Critical couplings of the finite-range well (1 − r⁴)/r, from Birman–Schwinger traces

In the continuum in three dimensions, H = −∇² − g v(r) (ħ = 1, mass ½), with v(r) = (1 − r⁴)/r for r < 1 and v = 0 beyond. Bound states with ℓ = 0 appear at couplings g₁ < g₂ < …. Bound the first two from the sums Tₙ = Σⱼ gⱼ⁻ⁿ, then repeat for ℓ = 1 and for ℓ = 2.

Bounds are rounded outwards (lower ones down, upper ones up). Percentages come from the printed numbers.

At zero energy the radial function is f, with f″ + 2f′/r = −g v f and f(0) = 1. It joins 1/r at r = 1 when the Jost function D(g) = f(1) + f′(1) vanishes. In f = Σ(−g)ⁿfₙ, with f₀ = 1, the step from v fₙ to fₙ₊₁ turns r^p into r^(p+2)/((p + 2)(p + 3)). With D = Σ(−g)ⁿdₙ, so that dₙ₊₁ = ∫₀¹ r v fₙ dr:

v f₀ = 1/r − r³
f₁ = r/2 − r⁵/30
d₁ = 1 − 1/5 = 4/5 = 0.8
v f₁ = 1/2 − 8r⁴/15 + r⁸/30
f₂ = r²/12 − 4r⁶/315 + r¹⁰/3300
d₂ = 1/4 − 4/45 + 1/300 = 37/225 ≈ 0.1644444
v f₂ = r/12 − 121r⁵/1260 + 901r⁹/69300 − r¹³/3300
f₃ = r³/144 − 121r⁷/70560 + 901r¹¹/9147600 − r¹⁵/792000
d₃ = 1/36 − 121/8820 + 901/762300 − 1/49500 = 101524/6670125 ≈ 0.01522070
d₄ ≈ 0.0007986396, d₅ ≈ 0.00002695877, d₆ ≈ 6.343080×10⁻⁷

Decimals are shown rounded, and later steps use unrounded values. D is the determinant Π(1 − g/gⱼ) of a positive kernel, so T₁ = d₁, T₂ = d₁T₁ − 2d₂, and so on by Newton's identities:

T₂ = 16/25 − 74/225 = 14/45 ≈ 0.3111111
T₃ = 56/225 − 148/1125 + 101524/2223375 = 4832/29645 ≈ 0.1629954
T₄ = 19328/148225 − 518/10125 + 406096/33350625 − 245469349/76839840000 = 12805/145152 ≈ 0.08821787
T₅ ≈ 0.04800181, T₆ ≈ 0.02614471

Positivity means Tₙ^(−1/n) < g₁ < Tₙ₋₁/Tₙ. By Bonferroni's inequalities, the first zero of D cut off at order n is a lower bound for odd n and an upper one for even n. A validated node count gives 1.83558025 < g₁ < 1.83558026, and brackets give each printed bound's relative error, from the middle of that interval.

n | Tₙ^(−1/n) | Tₙ₋₁/Tₙ | zero at order n
1 | 1.25 (32%) | none | 1.25 (32%)
2 | 1.792 (2.4%) | 2.58 (41%) | none
3 | 1.8306 (0.27%) | 1.909 (4.0%) | 1.811 (1.3%)
4 | 1.83489 (0.038%) | 1.848 (0.68%) | 1.8373 (0.094%)
5 | 1.83547 (0.0060%) | 1.8379 (0.13%) | 1.835509 (0.0039%)
6 | 1.835563 (0.00094%) | 1.83601 (0.023%) | 1.8355826 (0.00013%)

Four traces also define a 2×2 Ritz problem, (T₁ − gT₂)(T₃ − gT₄) = (T₂ − gT₃)², or g² − 22.62371g + 38.27399 = 0. Its roots G₁ ≈ 1.84169 and G₂ ≈ 20.782 give g₁ ≤ 1.8417, 2.0 times closer than T₃/T₄, and g₂ ≤ 20.8. Taking G₂⁻⁴ ≈ 5.36×10⁻⁶ out of T₄ raises that trace's bound from 1.834893 to g₁ ≥ 1.834921, which removes 4.1% of its error. Taking G₁⁻² ≈ 0.29483 out of T₂ gives g₂ ≥ 7.83, which is 17% below the node count's g₂ ≈ 9.4058.

For ℓ = 1, the divisor is (p + 2)(p + 5) and D = f(1) + f′(1)/3:
v f₀ = 1/r − r³
f₁ = r/4 − r⁵/40
d₁ = 1/3 − 1/15 = 4/15 ≈ 0.2666667
v f₁ = 1/4 − 11r⁴/40 + r⁸/40
f₂ = r²/40 − 11r⁶/2160 + r¹⁰/5200
d₂ = 1/24 − 11/720 + 1/1200 = 49/1800 ≈ 0.02722222
v f₂ = r/40 − 13r⁵/432 + 371r⁹/70200 − r¹³/5200
f₃ = r³/720 − 13r⁷/30240 + 53r¹¹/1544400 − r¹⁵/1404000
d₃ = 1/360 − 13/9072 + 371/2316600 − 1/234000 = 30419/20270250 ≈ 0.001500672
d₄ ≈ 0.00005213497
T₂ = 16/225 − 49/900 = 1/60 ≈ 0.01666667
T₃ = 1/225 − 49/6750 + 30419/6756750 = 76/45045 ≈ 0.001687202
T₄ = 304/675675 − 49/108000 + 60838/152026875 − 4058069/19459440000 = 211/1123200 ≈ 0.0001878561
Then g² − 77.29873g + 605.5266 = 0, so 8.542 ≤ g₁ ≤ 8.85 and, from T₂, 16.0 ≤ g₂ ≤ 68.5.

For ℓ = 2, the divisor is (p + 2)(p + 7) and D = f(1) + f′(1)/5:
v f₀ = 1/r − r³
f₁ = r/6 − r⁵/50
d₁ = 1/5 − 1/25 = 4/25 = 0.16
v f₁ = 1/6 − 14r⁴/75 + r⁸/50
f₂ = r²/84 − 7r⁶/2475 + r¹⁰/7500
d₂ = 1/60 − 7/1125 + 1/2500 = 61/5625 ≈ 0.01084444
v f₂ = r/84 − 1021r⁵/69300 + 733r⁹/247500 − r¹³/7500
f₃ = r³/2016 − 1021r⁷/5821200 + 733r¹¹/43560000 − r¹⁵/2250000
d₃ = 1/1260 − 1021/2425500 + 733/13612500 − 1/562500 = 354164/833765625 ≈ 0.0004247764
d₄ ≈ 0.00001100818
T₂ = 16/625 − 122/5625 = 22/5625 ≈ 0.003911111
T₃ = 88/140625 − 244/140625 + 354164/277921875 = 45856/277921875 ≈ 0.0001649960
T₄ ≈ 0.000026399361 − 0.000042413827 + 0.000067964232 − 0.000044032740 ≈ 7.917026×10⁻⁶
Then g² − 166.1210g + 2968.058 = 0, so 18.85 ≤ g₁ ≤ 20.4 and, from T₃, 27.7 ≤ g₂ ≤ 146.

In these two cases node counts give g₁ ≈ 8.5947 and 19.180, and g₂ ≈ 22.114 and 38.640, so g₂/g₁ goes from 5.12 to 2.57 and 2.01. Bargmann's 1/T₁ now falls short of g₁ by 56% and 67%, and T₂^(−1/2) by 9.9% and 17%. These intervals don't order the second ℓ = 0 level and the first ℓ = 2 level, which the node count puts at g ≈ 9.4058 and 19.180.